A waveguide of width 2 with one bulge

x | 0 | 3 | 7 | 11 | 13 | 19 | 20 | 22 | 24 | 28 | 31
ceiling | 2 | 1 | 2 | 1 | 2 | 1 | 3 | 4 | 4 | 1 | 2
floor | 0 | 0 | 0 | 0 | 0 | 0 | 0 | 0 | 0 | 0 | 0

Two hard walls run straight between these heights, and level beyond them. Bound the eigenvalues λₙ of −∇² below the continuum.

Bounds are rounded outwards (lower ones down, upper ones up), and all levels with the potential V are rounded down. Gaps and percentages come from the printed numbers, and those over 300% keep two significant digits.

The continuum's edge is π²/4 = 2.467401. A cross-section of width w costs at least V = π²/w², so the lowest level of −f″ + Vf is a lower bound. Trial states f(x) times the local transverse ground state instead see W = V + (π²(a² + ab + b²)/3 + (a − b)²/4)/w², where a and b are the floor's and ceiling's slopes. So every level of −f″ + Wf is an upper bound (Born–Huang).

x | w | a, b | Ww²
0 to 3 | 2 to 1 | 0, −1/3 | 28π²/27 + 1/36 = 10.26
3 to 7 | 1 to 2 | 0, 1/4 | 49π²/48 + 1/64 = 10.09
7 to 11 | 2 to 1 | 0, −1/4 | 49π²/48 + 1/64 = 10.09
11 to 13 | 1 to 2 | 0, 1/2 | 13π²/12 + 1/16 = 10.75
13 to 19 | 2 to 1 | 0, −1/6 | 109π²/108 + 1/144 = 9.968
19 to 20 | 1 to 3 | 0, 2 | 7π²/3 + 1 = 24.03
20 to 22 | 3 to 4 | 0, 1/2 | 13π²/12 + 1/16 = 10.75
22 to 24 | 4 | 0, 0 | π² = 9.870
24 to 28 | 4 to 1 | 0, −3/4 | 19π²/16 + 9/64 = 11.86
28 to 31 | 1 to 2 | 0, 1/3 | 28π²/27 + 1/36 = 10.26

At the energy edge − κ², the solution that decays on the left starts with f′/f = κ. By Sturm, a level lies lower exactly if f has a node or ends with f′/f < −κ. In unit steps, integrate with each step's least V at κ = 1.3, and with its largest W at κ = 1.2. The integration carries unrounded values.

to x | w there | least V | f′/f | largest W | f′/f
1 | 5/3 | 2.467 | 1.300 | 3.695 | 1.614
2 | 4/3 | 3.553 | 1.651 | 5.773 | 2.170
3 | 1 | 5.552 | 2.177 | 10.263 | 3.037
4 | 5/4 | 6.317 | 2.352 | 10.091 | 3.011
5 | 3/2 | 4.386 | 1.909 | 6.458 | 2.336
6 | 7/4 | 3.223 | 1.577 | 4.485 | 1.870
7 | 2 | 2.467 | 1.319 | 3.295 | 1.522
8 | 7/4 | 2.467 | 1.301 | 3.295 | 1.507
9 | 3/2 | 3.223 | 1.551 | 4.485 | 1.850
10 | 5/4 | 4.386 | 1.891 | 6.458 | 2.325
11 | 1 | 6.317 | 2.349 | 10.091 | 3.009
12 | 3/2 | 4.386 | 1.909 | 10.755 | 3.119
13 | 2 | 2.467 | 1.337 | 4.780 | 1.956
14 | 11/6 | 2.467 | 1.303 | 2.966 | 1.421
15 | 5/3 | 2.936 | 1.460 | 3.588 | 1.593
16 | 3/2 | 3.553 | 1.658 | 4.430 | 1.838
17 | 4/3 | 4.386 | 1.894 | 5.607 | 2.135
18 | 7/6 | 5.552 | 2.181 | 7.323 | 2.507
19 | 1 | 7.251 | 2.542 | 9.968 | 2.989
20 | 3 | 1.097 | 0.857 | 24.029 | 4.8
21 | 7/2 | 0.806 | 0.479 | 1.195 | 0.894
22 | 4 | 0.617 | 0.205 | 0.878 | 0.379
23 | 4 | 0.617 | 0.029 | 0.617 | −0.068
24 | 4 | 0.617 | −0.136 | 0.617 | −0.593
25 | 13/4 | 0.617 | −0.358 | 1.123 | −1.179
26 | 5/2 | 0.934 | −0.316 | 1.898 | −6.6
27 | 7/4 | 1.579 | 0.432 | 3.873 | node
28 | 1 | 3.223 | 1.488 | 11.861 | –
29 | 4/3 | 5.552 | 2.175 | 10.263 | –
30 | 5/3 | 3.553 | 1.682 | 5.773 | –
31 | 2 | 2.467 | 1.325 | 3.695 | –

The first ends above −1.3 with no node, so no level is below 0.7774. The second has a node, so λ₁ ≤ 1.028. These and finer steps give these levels, where with V only the first is a bound:

step | levels with V | with W
1 | 0.8045, 1.309, 2.005 | 1.021, 1.954
1/4 | 0.8486, 1.440, 2.218 | 0.9433, 1.721
1/32 | 0.8641, 1.486, 2.293 | 0.9262, 1.669

Cutting off a lead 1.5 widths down with a Robin wall of coefficient κ leaves a tail that costs at least its threshold minus κ². So λₙ is at least the smaller of that and the cut region's n-th level, which finite elements bound by Lehmann–Goerisch. The same functions, with tails that decay at the rate κ, give upper bounds. Binding is the edge minus the upper bound.

n | κ | lower | upper | binding/edge | gap/binding
1 | 1.246 | 0.913733 | 0.913734 | 63.0% | 6.4×10⁻⁵%
2 | 0.9152 | 1.62948 | 1.62949 | 34.0% | 0.0012%
3 | 0.2034 | 2.42597 | 2.42599 | 1.68% | 0.048%

Neumann cuts at x = 0 and 31 leave level 4 at or above 3.031, so exactly three levels lie below the edge. Of the binding energies of the first three, in steps of 1/32, V gives 103%, 117% and 420%, and W gives 99%, 95% and nothing.